The Neumann gap of a polyomino of 19 squares

· · A · · · ·
· B C D · · ·
· E F G · · H
· · I J K L M
· N O · · · P
Q R · · · · ·
S · · · · · ·

With ∂ψ/∂n = 0 on the boundary of these 19 unit squares, the continuum −∇² has λ₁ = 0. Bound λ₂. Does the Payne–Weinberger bound for convex regions survive?

Bounds are rounded outwards (lower ones down, upper ones up). Widths and ratios come from the printed bounds.

Let m be the mean of ψ on a square. Over adjacent pairs, Σ(m − m′)² ≤ ∫|∇ψ|², and the variance within the squares is at most ∫|∇ψ|²/π². Adding the variances between and within them gives 1/λ₂ ≤ 1/a + 1/π², where a is the gap of the squares' graph Laplacian.

Dropping BE, DG and GJ leaves a tree. Join every pair of squares by its path. By Cauchy–Schwarz, 19/a is at most the largest total length of the paths through one link.

link | smaller side | sizes | each side's summed distances to it | total length
IJ | HJKLMP | 6, 13 | 14, 31 | 6×13 + 13×14 + 6×31 = 446
FI | ABCDEFG | 7, 12 | 9, 35 | 7×12 + 12×9 + 7×35 = 437
JK | HKLMP | 5, 14 | 9, 44 | 5×14 + 14×9 + 5×44 = 416
IO | NOQRS | 5, 14 | 10, 36 | 5×14 + 14×10 + 5×36 = 390
KL | HLMP | 4, 15 | 5, 58 | 4×15 + 15×5 + 4×58 = 367
NO | NQRS | 4, 15 | 6, 50 | 4×15 + 15×6 + 4×50 = 350
CF | ABCD | 4, 15 | 3, 49 | 4×15 + 15×3 + 4×49 = 301
LM | HMP | 3, 16 | 2, 73 | 3×16 + 16×2 + 3×73 = 299
NR | QRS | 3, 16 | 3, 65 | 3×16 + 16×3 + 3×65 = 291
QR | QS | 2, 17 | 1, 81 | 2×17 + 17×1 + 2×81 = 213
QS | S | 1, 18 | 0, 98 | 18 + 98 = 116
HM | H | 1, 18 | 0, 90 | 18 + 90 = 108
MP | P | 1, 18 | 0, 90 | 18 + 90 = 108
AC | A | 1, 18 | 0, 66 | 18 + 66 = 84
BC | B | 1, 18 | 0, 66 | 18 + 66 = 84
CD | D | 1, 18 | 0, 66 | 18 + 66 = 84
EF | E | 1, 18 | 0, 55 | 18 + 55 = 73
FG | G | 1, 18 | 0, 55 | 18 + 55 = 73

So a ≥ 19/446 and λ₂ ≥ 0.0424. The full Laplacian has the diagonal (1, 2, 4, 2, 2, 4, 3, 1, 3, 3, 2, 2, 3, 2, 2, 1, 2, 2, 1). With 0.0735 taken off it, the pivots are 0.927, 1.93, 2.33, 1.50, 1.26, 2.06, 1.23, 0.927, 2.04, 0.915, 0.834, 0.728, 0.473, 1.93, −5.98, 0.237, 1.93, 0.662, 0.00027. Only O's is negative, so a > 0.0735 and λ₂ ≥ 0.0729. From above, try a bilinear ψ with these corner values:

  ·   ·  −3  −3   ·   ·   ·   ·
  ·  −3  −3  −3  −2   ·   ·   ·
  ·  −3  −3  −2  −2   ·  20  20
  ·  −3  −3  −2   2  11  18  20
  · −10  −7  −4   4  11  18  20
−14 −12 −10  −7   ·   ·  20  20
−14 −13 −12   ·   ·   ·   ·   ·
−14 −15   ·   ·   ·   ·   ·   ·

Summed from A to S, ∫|∇ψ|² = (0 + 0 + 4 + 4 + 0 + 6 + 64 + 16 + 82 + 232 + 394 + 294 + 24 + 76 + 108 + 16 + 16 + 28 + 10)/6 = 229, ∫ψ² = (324 + 324 + 274 + 184 + 324 + 228 + 64 + 13696 + 616 + 112 + 1960 + 7716 + 13008 + 3460 + 1818 + 13696 + 6328 + 4984 + 7060)/36 = 2116 and ∫ψ = 9/4. Without its mean, ψ gives λ₂ ≤ 0.109. On triangles of diameter h, Crouzeix–Raviart elements with Liu's correction, and conforming linear ones, give these lower and upper bounds:

h | edges | lower | upper | width/upper | time
1 | 131 | 0.085 | 0.109 | 22% | 10 ms
1/2 | 490 | 0.0911 | 0.1006 | 9.4% | 20 ms
1/4 | 1892 | 0.0937 | 0.0975 | 3.9% | 50 ms
1/8 | 7432 | 0.0948 | 0.0964 | 1.7% | 0.3 s (also bounding λ₃ to λ₆)

The farthest corners are 7 apart across and 5 in height. For a convex region, Payne and Weinberger would give λ₂ ≥ π²/74 = 0.133. Here that is false: it is 1.38 times the upper bound 0.0964, and the bilinear trial state already refutes it.